The best order of 6 unequal line charges in a linear harmonic trap

6 classical particles move on the x axis: 3 of kind A (charge q = 2, trap energy 0.5x²), 2 of kind B (charge q = 4, trap energy 0.5x²) and 1 of kind C (charge q = 9, trap energy 0.5x²). A pair at distance r adds −qq′ ln r. Find the order in the ground state, and enclose its energy E₀.

Bounds, including the cost of other orders, are rounded outwards (lower ones down, upper ones up), and the closest rival's energy down and its slack up. Percentages come from the printed bounds.

Clusters first. Write each trap energy as kx²/2. The k total 6, so Lagrange's identity bounds the trap energy below by Σ_pairs kk′r²/12, and each pair can be minimized alone.
pair | number | energy | best r | minimum
AA | 3 | (1/12)r² − 4 ln r | 4.899 | −4.3561
AB | 6 | (1/12)r² − 8 ln r | 6.928 | −11.4848
AC | 3 | (1/12)r² − 18 ln r | 10.392 | −33.1392
BB | 1 | (1/12)r² − 16 ln r | 9.798 | −28.5148
BC | 2 | (1/12)r² − 36 ln r | 14.697 | −78.7550
So E₀ ≥ −367.42. The sum of a triple's three such pair energies has the minimum (certified as below) AAA −11.682 (×1), AAB −25.939 (×6), AAC −69.248 (×3), BAB −50.542 (×3), BAC −122.990 (×6), BBC −180.480 (×1). Each pair lies in 4 triples, and dividing the total by 4 gives E₀ ≥ −361.28. The 15 clusters of 4, divided by 6, give −355.64. The 6 clusters of 5, divided by 4, give −350.12.

In a fixed order each pair energy is convex in x′ − x, so it lies above its tangent at trial positions, a constant force qq′/r. The particles then decouple. With G the net force on one from the others, minimizing kx²/2 − Gx gives E ≥ E_trial − Σ (kx − G)²/(2k) for that whole order. Take BBAAAC at −8.4, −4.2, −1.1, 0.7, 2.7, 10.3. For each later particle, a row gives the distance, the pair energy and the force on that particle.
B₁ | 4.2, −22.961, 3.81 | 7.3, −15.903, 1.096 | 9.1, −17.666, 0.879 | 11.1, −19.256, 0.721 | 18.7, −105.427, 1.925
B₂ | 3.1, −9.051, 2.581 | 4.9, −12.714, 1.633 | 6.9, −15.452, 1.159 | 14.5, −96.269, 2.483
A₃ | 1.8, −2.351, 2.222 | 3.8, −5.34, 1.053 | 11.4, −43.805, 1.579
A₄ | 2, −2.773, 2 | 9.6, −40.712, 1.875
A₅ | 7.6, −36.507, 2.368
particle | G | kx | slack
B₁ | −8.431 | −8.4 | 0.000481
B₂ | −4.046 | −4.2 | 0.0119
A₃ | −1.177 | −1.1 | 0.00296
A₄ | 0.859 | 0.7 | 0.0126
A₅ | 2.565 | 2.7 | 0.00911
C₆ | 10.23 | 10.3 | 0.00245
The rows' pair energies sum to −181.213 − 133.486 − 51.496 − 43.485 − 36.507, and the trap adds 101.640. The minimum for BBAAAC is therefore in [−344.587, −344.546].

trial for BBAAAC | lower | upper | gap/(Σ_pairs qq′)
equal spacing 3.7 from −9.25, matched to the equilibrium | −375 | −327 | 24%
equilibrium rounded to 0.1 | −344.587 | −344.546 | 0.020%
equilibrium rounded to 0.01 | −344.55694 | −344.55650 | 0.00022%
equilibrium rounded to 0.001 | −344.5566175 | −344.5566111 | 3.2×10⁻⁶%
Here Σ_pairs qq′ = 202. Measured from the final upper bound, the cluster bounds leave 11%, 8.3%, 5.5% and 2.8%.

The closest rival, BAAABC, taken at −7.8, −3.7, −1.9, −0.1, 2.8, 10.8, has the unbalanced forces 0.009, −0.154, 0.136, 0.062, −0.099, −0.054, so it can't go below its energy less its slack, −340.950 − 0.030 = −340.98. Certifying all 30 orders (up to reflection) at their equilibria, in interval arithmetic, took 0.08 s. The table has the lowest 14 and the highest two.
rank | order | spacings | E, at least
1 | BBAAAC | 4.24, 3.05, 1.84, 1.93, 7.60 | −344.5566126
2 | BAAABC | 4.06, 1.86, 1.79, 2.86, 8.00 | −340.96
3 | BABAAC | 4.01, 2.31, 2.61, 1.94, 7.62 | −339.81
4 | BAABAC | 4.05, 1.86, 2.42, 2.53, 7.61 | −338.65
5 | ABAABC | 2.11, 3.01, 1.83, 2.88, 8.00 | −329.71
6 | ABBAAC | 2.04, 3.50, 2.63, 1.94, 7.64 | −328.19
7 | ABABAC | 2.08, 3.01, 2.48, 2.52, 7.64 | −327.22
8 | AABABC | 1.88, 2.09, 2.68, 2.92, 8.00 | −323.74
9 | AAABBC | 1.92, 1.71, 2.25, 3.65, 7.97 | −321.09
10 | AABBAC | 1.86, 2.06, 3.38, 2.52, 7.65 | −321.01
11 | BAAACB | 4.10, 1.87, 1.83, 4.81, 5.25 | −308.46
12 | ACAABB | 2.79, 5.13, 1.92, 3.12, 4.21 | −303.56
13 | ACABAB | 2.76, 5.18, 2.75, 2.27, 4.02 | −298.17
14 | ABAACB | 2.07, 3.06, 1.88, 4.86, 5.22 | −296.74
29 | AACBBA | 1.81, 2.97, 5.28, 3.45, 1.94 | −265.58
30 | AABCBA | 1.81, 1.98, 4.98, 4.74, 1.89 | −262.32
The first equilibrium's energy is at most −344.5566125. So −344.5566126 ≤ E₀ ≤ −344.5566125, and the ground state is BBAAAC. Any inequivalent order costs at least 3.5 more, about 1.7% of Σ_pairs qq′.